Counting the bound states of a well between two plateaus

A particle on the line has H = −d²/dx² + V with V = 4 tanh³x + 4 tanh²x − 9 tanh x (ħ²/2m = 1). How many levels E₀ < E₁ < … lie below the continuum? Also enclose the highest of them.

Bounds are rounded outwards (lower ones down, upper ones up). Gaps and percentages come from the rounded numbers as printed.

Put t = tanh x ∈ (−1, 1), so that t′ = 1 − t² and V = 4t³ + 4t² − 9t, which tends to 9 on the left and −1 on the right. The continuum starts at −1, which is also the min–max value of any level that doesn't exist.

The Rosen–Morse potential V₀ = 35t²/4 − 5t has levels eₙ = 35/4 − (5/2 − n)² − (25/4)/(5/2 − n)² while 5/2 − n > √10/2, and a continuum from 15/4. Since
  V − V₀ + 19/4 = 4t³ − 19t²/4 − 4t + 19/4 = (t + 1)(1 − t)(19/4 − 4t) ≥ 0
min–max gives E₁ ≥ 15/4 − 19/4 = −1. So there is at most one level.

Take ψ = φ = e^(2x) (sech x)^(8/3), so that ψ′/φ = 2 − 8t/3. Averaging over the normalized φ², (n + 16/3)⟨tⁿ⁺¹⟩ = n⟨tⁿ⁻¹⟩ + 4⟨tⁿ⟩, so ⟨t⟩ = 3/4, ⟨t²⟩ = 12/19 and ⟨t³⟩ = 459/836. Then
  kinetic = ⟨64t²/9 − 32t/3 + 4⟩ = 256/57 − 8 + 4 = 28/57
  potential = ⟨4t³ + 4t² − 9t⟩ = 459/209 + 48/19 − 27/4 = −1695/836
and E₀ ≤ 28/57 − 1695/836 = −3853/2508 < −1.536. That is below −1, so the count is exactly one.

For real W(x), integrating ‖ψ′ + Wψ‖² by parts gives H = A†A + U, with A = d/dx + W and U = V + W′ − W². As A†A ≥ 0, E₀ ≥ inf U, and a number lies under U if the difference can be written with no negative term. With W = bt² + a, U = −b²t⁴ + (4 − 2b)t³ + (4 − 2ab)t² + (2b − 9)t − a², and inf U is largest near a = −0.834 and b = 1.75. For W = 13t²/8 − 3/4,
  W′ = 13t/4 − 13t³/4 and W² = 169t⁴/64 − 39t²/16 + 9/16
  U = −169t⁴/64 + 3t³/4 + 103t²/16 − 23t/4 − 9/16
  U + 31/16 = (t − 1/2)²[(1 − t)(169t/64 + 145/32) + 173/256] + (75/1024 − 9t/128) ≥ 0
so E₀ ≥ −31/16 > −1.938.

So −1.938 ≤ E₀ ≤ −1.536, a gap of 74% of its binding energy (0.540). Numerically (uncertified) E₀ ≈ −1.5396. On the same scale the lower bound misses it by 74%, and the upper by 0.67%.